Eleven electrons in a three-dimensional parabolic dot

N = 11 electrons have H = Σ½(pᵢ² + rᵢ²) + ΣV(rᵢⱼ) on ℝ³, in oscillator units, with V = 2/r for each of 55 pair distances r. This is Hooke's atom with ω = 1/4 in atomic units. E is the ground-state energy.

Bounds are rounded outwards (lower ones down, upper ones up), and the constants in the Onsager bound in the safe direction. Gaps come from the printed numbers.

Filling shells gives 2 × 1.5 + 6 × 2.5 + 3 × 3.5 = 28.5 for V = 0, of which 27 is internal. Keeping fractions x of the internal kinetic energy and y of the trap leaves 27√(xy).

Tangent: convexity in r² gives 1/r ≥ 3/(2 × 3.15) − r²/(2 × 3.15³). Over 55 pairs that uses 11 × 2/3.15³ = 0.70387 of the trap, so E ≥ 1.5 + 27√0.29613 + 165/3.15, at least 68.57.

Pairs: give them 0.5 of the kinetic energy and 0.86 of the trap, as 1p²/11 + 0.86r²/22 + 2/r each. Its levels are certified to be at least 1.1235 if even and 1.1450 if odd, and the Young diagram [2⁵,1] allows the most even pairs, (55 − 20)/2 = 17.5. So E ≥ 1.5 + 27√(0.5 × 0.14) + 17.5 × 1.1235 + 37.5 × 1.1450 ≥ 71.24. Giving them everything, as Hall and Post do, yields 71.08.

Onsager: centre a countercharge 11 on the centre of mass, ρ = 0, filling a ball of radius 3.1. Its potential is at least 16.5(1 − ρ²/28.83)/3.1, and its self-energy is 72.6/3.1. Spreading each electron in a ball of radius 3.1/∛11 costs at most 0.9∛11/3.1. As field energy is positive, ΣV + 0.738479 × ½Σρᵢ² ≥ 2 × (35.1290 − 7.1024) up to rounding, so E ≥ 1.5 + 27√0.261521 + 56.0532, at least 71.36.

From above, average the C(12, 3) determinants of least quanta at internal frequency Ω. By relative quanta q, with 1/r in units of √(Ω/2π):
q | pairs | ⟨1/r⟩ | product
0 | 1739/176 | 2 | 19.761
1 | 2763/88 | 4/3 | 41.864
2 | 75/11 | 7/6 | 7.955
3 | 585/88 | 1 | 6.648
4 | 45/176 | 11/12 | 0.234
The sum is 76.462, so the energy is 1.5 + 13.5(Ω + 1/Ω) + 61.008√Ω, and Ω = 0.49 gives E ≤ 78.38.

Relative to the shift 78.38 − 28.5, the gaps are 20% for the tangent, 14% for pairs and 14% for Onsager, so 71.36 ≤ E ≤ 78.38.

For other N:
N | free | tangent point | tangent bound | radius | Onsager | Ω | upper
5 | 10.5 | 2.6 | 18.94 | 2.6 | 18.79 | 0.6 | 21.16
10 | 25 | 3.05 | 58.52 | 3.05 | 60.56 | 0.5 | 66.76
12 | 32 | 3.25 | 79.15 | 3.2 | 82.82 | 0.47 | 90.65
22 | 69 | 3.8 | 213.91 | 3.75 | 231.70 | 0.39 | 248.03